The spin of four strongly repelling electrons on a seven-site cluster with 19 bonds

The seven sites have one orbital each, and the 19 bonds are 1–2–…–7, 1–3, 1–4, 1–5, 1–6, 1–7, 2–4, 2–5, 2–6, 2–7, 3–5, 4–6, 4–7 and 5–7. The Hamiltonian is H = −t Σ hᵢⱼ + U Σ nᵢ↑nᵢ↓, where hᵢⱼ = Σσ (c†ᵢσ cⱼσ + h.c.) hops along a bond. Here t = 1, so energies are in units of t.

This finite Hubbard model holds four electrons, and E(S) is its lowest energy with total spin S. Which spin does the ground state have at large U, and from which U on can that be proved?

Each U that suffices for the proof is rounded up, as are bounds marked ≤. Ratios come from the printed numbers.

The one-electron levels are −5.503308, −0.384928, 1 (four times) and 1.888236. The fully polarized state fills the lowest four, for an energy of −3.8882 at any U. Let T be the hopping, P project on states with no doubly occupied site, and Q = 1 − P. At U = ∞ only PTP is left.

S | multiplets in P | in Q | lowest of T | lowest of PTP
0 | 70 | 126 | −11.7765 | −6.8035
1 | 105 | 105 | −10.3915 | −6.6879
2 | 35 | 0 | −3.8882 | −3.8882

The singlet wins at U = ∞, and since that state feels no repulsion, its energy E* ≈ −6.8035 is an upper bound at every U. For another spin, let γ be the height of PTP above E*, and κ the depth of T below E*, so that Q(H − E*)Q ≥ U − κ. With B = QTP, the Schur complement shows that this spin lies above E* once U > κ + ‖B(PTP − E*)⁻¹B†‖, and more crudely once U > κ + ‖B‖²/γ. For S = 1 the crude value is about 3.5880 + 26.00/0.1156. Keeping all of QHQ gives the exact U at which the spin passes E*. Each value is rounded up and verified (0.02 s in all), and covers every larger U. S = 2 has no states in Q, and stays above E*.

S | κ | γ | ‖B‖² | U that suffices: crude | with the resolvent | with all of QHQ
1 | 3.5880 | 0.1156 | 26.00 | 229 | 226 | 218

So the ground state is a singlet for every U ≥ 218. The crude test asks for 1.05 times that, and the resolvent for 1.04 times. The singlet's own energy is lower at finite U, and an upper bound found at one U holds for all smaller U. Using it in place of E* extends the proof a step at a time.

from U | E(0) ≤ | first other spin to reach it | proved down to U
218 | −6.9308 | 1 | 102
102 | −7.0691 | 1 | 62.7
62.7 | −7.2232 | 1 | 43.2
43.2 | −7.3925 | 1 | 31.5
31.5 | −7.5798 | 1 | 23.8
23.8 | −7.7843 | 1 | 18.3
18.3 | −8.0103 | 1 | 14.1
14.1 | −8.2666 | 1 | 10.8

Together these prove S = 0 for all U ≥ 10.8, where we stop. Uncertified values of E(S) − E*, for the spins that depend on U, are:

U | S = 0 | S = 1
10 | −1.843 | −1.537
20 | −1.127 | −0.906
50 | −0.516 | −0.353
100 | −0.271 | −0.130
200 | −0.139 | −0.010
500 | −0.056 | 0.065
1000 | −0.028 | 0.090

Other electron numbers N < 7 go the same way.

N | E* | other S | κ | γ | ‖B‖² | U with the resolvent | with all of QHQ
2 | −9.1168 (S = 0) | 1 | −3.2286 | 3.2286 | 0.00 | 0 | 0
3 | −8.6204 (S = 1/2) | 3/2 | −3.7322 | 3.7322 | 0.00 | 0 | 0
5 | −4.7308 (S = 1/2) | 3/2 | 4.6607 | 0.1002 | 24.00 | 241 | 234
5 | the same | 5/2 | −1.8426 | 1.8426 | 0.00 | 0 | 0
6 | −2.6813 (S = 0) | 1 | 7.0952 | 0.0729 | 28.00 | 362 | 354
6 | the same | 2 | 5.7102 | 0.1612 | 20.00 | 126 | 120
6 | the same | 3 | −0.7931 | 0.7931 | 0.00 | 0 | 0